Saturation field of competing exchange on a partly bond-decorated martini lattice, J = (1, −2, 1)

Spins 1/2 sit on the infinite martini lattice with an extra site on each bond of one kind. Its 2D cell has seven sites (A1 to A3, B, C1 to C3), and C1(0,1) is C1 shifted by (0,1) cells. Each cell's nine bonds form three symmetry classes:
class 1, J₁ = 1: A1–A2, A1–A3, A2–A3 (original bonds, making triangles)
class 2, J₂ = −2: A1–C1, A2–C2, A3–C3 (making dimers)
class 3, J₃ = 1: B–C1(0,1), B–C2(1,0), B–C3 (making three-arm stars)
H = Σ J Sᵢ·Sⱼ − h Σ Sᶻᵢ counts each bond once, with ħ = 1. Bound h*, the least h at which the fully polarized state is a ground state.

Bounds are rounded outwards (lower ones down, upper ones up). Gaps come from the printed bounds.

Let p₁, p₂, p₃ average the singlet projector Π = 1/4 − S·S by class, and n average ν = 1/2 − Sᶻ. A cell's energy exceeds the polarized state's by −3p₁ + 6p₂ − 3p₃ + 7hn. Since 0 ≤ Πᵢⱼ ≤ νᵢ + νⱼ, and the antiferromagnetic couplings sum to 2 at A1, 3 at B and 1 at C1, h* ≤ 3.

Give a magnon, or one flipped spin, the amplitudes u = 3, −2, −2, 12, 4, −3, −3 on A1, A2, A3, B, C1, C2, C3, changing sign with each step along the second axis. A bond's Π is then (Δu)²/2, and by class Σ(Δu)² is 2 × 5² = 50, 3 × 1² = 3 and 2 × 15² + 16² = 706. So h* ≥ (50 − 2 × 3 + 706)/(2 × 195) = 25/13 > 1.923.

This optimized state lies below the polarized one for h under its entry, by interval arithmetic.
state | h* ≥
one magnon, with Bloch phases (120°, −120°) per cell | 1.932
A search for compact bound states of two, three or four magnons found none that beats one magnon.

Spread the coefficients of −3p₁ + 6p₂ − 3p₃ + 7hn over a cluster to make an operator W, perhaps with added terms whose weights cancel over equivalent places. If W ≥ 0, then summing its symmetry copies shows that no state lies below the polarized one, so h* ≤ h. Here is one of 5 clusters tried with tuned weights, the best trade-off of bound and simplicity in its size range:
I, A1 with its three neighbours and one further site: A1, C1, B(0,−1), A2, A3
The table has the best h at which a search by Newton's method certified each, to 0.001, with the number of free weights in brackets.
cluster | sites | equal weights | tuned weights | added pair terms | added three-site terms | gap relative to 1.932 | seconds
I | 5 | 1.960 | 1.933 (2) | 1.933 (4) | 1.933 (5) | 0.052% | 0.4

At h = 1.94, number the sites of I from 1 to 5 and share out these weights evenly:
Π, class 1, total −3: −2 over 1–4, 1–5; −1 over 4–5
Π, class 2, total 6: 6 over 1–2
Π, class 3, total −3: −3 over 2–3
ν, A sites, total 5.82: 2.8 over 1; 3.02 over 4, 5
ν, B sites, total 1.94: 1.94 over 3
ν, C sites, total 5.82: 5.82 over 2
With 1 to 5 flipped spins, W's lowest levels are 0.0085, 0.056, 1.9, 7.0, 14. Interval Cholesky factorization proves W ≥ 0.0085 outside the polarized state, where it vanishes, so h* ≤ 1.94. The table's 1.933 comes from a separate certificate at that h, with the weights tuned to seven decimals.

The best upper bound is the table's entry for I with tuned weights, whose certificate isn't printed. So 1.932 ≤ h* ≤ 1.933. The two sides are only 0.001 apart.